Necessary and sufficient conditions for the finite-range well 1/r + 1 to bind

In the continuum in three dimensions, H = −∇² − g v(r) (ħ = 1, mass ½), with v(r) = 1/r + 1 for r < 1 and v = 0 beyond. For angular momenta ℓ = 0, 1, 3, 4, 6, 7 and 12, bound the coupling at which the first bound state appears.

Bounds and their coefficients are rounded outwards (lower bounds down, sufficient couplings up). The table of lower bounds and the errors come from the printed numbers.

With t = ln r and λ = ℓ + ½, a sector binds exactly when some w(t), which stands for √r times the radial function, has ∫(w′² + λ²w²) dt < g∫q w² dt, where q = r²v. Hölder's inequality and the sharp Sobolev inequality on the line then require g^p I(p) ≥ C(2λ)^(2p−1), with I(p) = ∫q^p dt and C = p^p Γ(p)²/((p − 1)^(p−1) Γ(2p)) (Glaser–Martin–Grosse–Thirring). p = 1 is Bargmann's condition.

I(1) = ∫₀¹ [1 + r] dr = 1 + 1/2 = 3/2 = 1.5, so g ≥ 4λ/3
I(5/4) ≈ 1.39671, so g ≥ 1.9736λ^(6/5)
I(3/2) ≈ 1.36297, so g ≥ 2.0774λ^(4/3)
I(2) = ∫₀¹ [r + 2r² + r³] dr = 1/2 + 2/3 + 1/4 = 17/12 ≈ 1.41667, so g ≥ 1.9402λ^(3/2)
I(3) = ∫₀¹ [r² + 3r³ + 3r⁴ + r⁵] dr = 1/3 + 3/4 + 3/5 + 1/6 = 37/20 = 1.85, so g ≥ 1.5729λ^(5/3)
I(4) = ∫₀¹ [r³ + 4r⁴ + 6r⁵ + 4r⁶ + r⁷] dr = 1/4 + 4/5 + 1 + 4/7 + 1/8 = 769/280 ≈ 2.74643, so g ≥ 1.3328λ^(7/4)
I(6) = ∫₀¹ [r⁵ + 6r⁶ + 15r⁷ + 20r⁸ + 15r⁹ + 6r¹⁰ + r¹¹] dr = 1/6 + 6/7 + 15/8 + 20/9 + 3/2 + 6/11 + 1/12 = 40193/5544 ≈ 7.24982, so g ≥ 1.0724λ^(11/6)
p → ∞ is Hardy's bound. q peaks at r = 1, and q ≤ 2 gives g ≥ λ²/2.

The resulting lower bounds on g are:
ℓ | p = 1 | 5/4 | 3/2 | 2 | 3 | 4 | 6 | ∞
0 | 0.666 | 0.859 | 0.824 | 0.685 | 0.495 | 0.396 | 0.300 | 0.125
1 | 2.00 | 3.21 | 3.56 | 3.56 | 3.09 | 2.70 | 2.25 | 1.12
3 | 4.66 | 8.87 | 11.0 | 12.7 | 12.6 | 11.9 | 10.6 | 6.12
4 | 6.00 | 11.9 | 15.4 | 18.5 | 19.2 | 18.5 | 16.9 | 10.1
6 | 8.66 | 18.6 | 25.2 | 32.1 | 35.6 | 35.2 | 33.1 | 21.1
7 | 10.0 | 22.1 | 30.4 | 39.8 | 45.1 | 45.3 | 43.1 | 28.1
12 | 16.6 | 40.8 | 60.2 | 85.7 | 105 | 110.7 | 109 | 78.1

As v never rises, the s wave also needs √g ∫√v dr ≥ π/2 (Calogero–Cohn), and ∫√v dr ≈ 2.29559 gives g ≥ 0.468.

Any trial w gives a sufficient coupling, the left side's integral over the right's. Calogero's has a kink at r = R, and the Sobolev optimizers are smooth.
ℓ = 0: √min(r/R, R/r) with R = 0.67 gives 1/0.97405, or 1.027. √sech(ln(r/0.57)) gives (3π/8)/1.25712, or 0.938.
ℓ = 1: min(r/R, R/r)^(3/2) with R = 0.76 gives 3/0.60466, or 4.97. sech(3 ln(r/0.66)/2) gives 4/0.981221, or 4.077.
ℓ = 3: min(r/R, R/r)^(7/2) with R = 0.82 gives 7/0.35695, or 19.7. sech(7 ln(r/0.76)/2) gives (28/3)/0.637462, or 14.65.
ℓ = 4: min(r/R, R/r)^(9/2) with R = 0.85 gives 9/0.29811, or 30.2. sech²(9 ln(r/0.76)/4) gives (72/5)/0.660345, or 21.81.
ℓ = 6: min(r/R, R/r)^(13/2) with R = 0.87 gives 13/0.22541, or 57.7. sech²(13 ln(r/0.8)/4) gives (104/5)/0.522321, or 39.83.
ℓ = 7: min(r/R, R/r)^(15/2) with R = 0.89 gives 15/0.20089, or 74.7. sech²(15 ln(r/0.82)/4) gives 24/0.473129, or 50.73.
ℓ = 12: min(r/R, R/r)^(25/2) with R = 0.91 gives 25/0.13153, or 191. sech³(25 ln(r/0.85)/6) gives (320/7)/0.373666, or 122.4.

A validated node count gives the true thresholds, and relative errors are measured from the middle of its interval. The table has them for the better upper bound and for the best finite p above. Its last columns share out the latter's loss, unless that is negligible, between the two inequalities, in the true state (uncertified).
ℓ | between | upper bound's error | p | its error | Hölder's share | Sobolev's
0 | 0.9194 and 0.9195 | 2.0% | 5/4 | 6.6% | 87% | 13%
1 | 3.9952 and 3.9953 | 2.0% | 3/2 | 11% | 83% | 17%
3 | 14.295 and 14.296 | 2.5% | 2 | 11% | 83% | 17%
4 | 21.355 and 21.356 | 2.1% | 3 | 10% | 86% | 14%
6 | 39.106 and 39.107 | 1.9% | 3 | 9.0% | 85% | 15%
7 | 49.754 and 49.755 | 2.0% | 4 | 9.0% | 84% | 16%
12 | 120.19 and 120.20 | 1.8% | 4 | 7.9% | 83% | 17%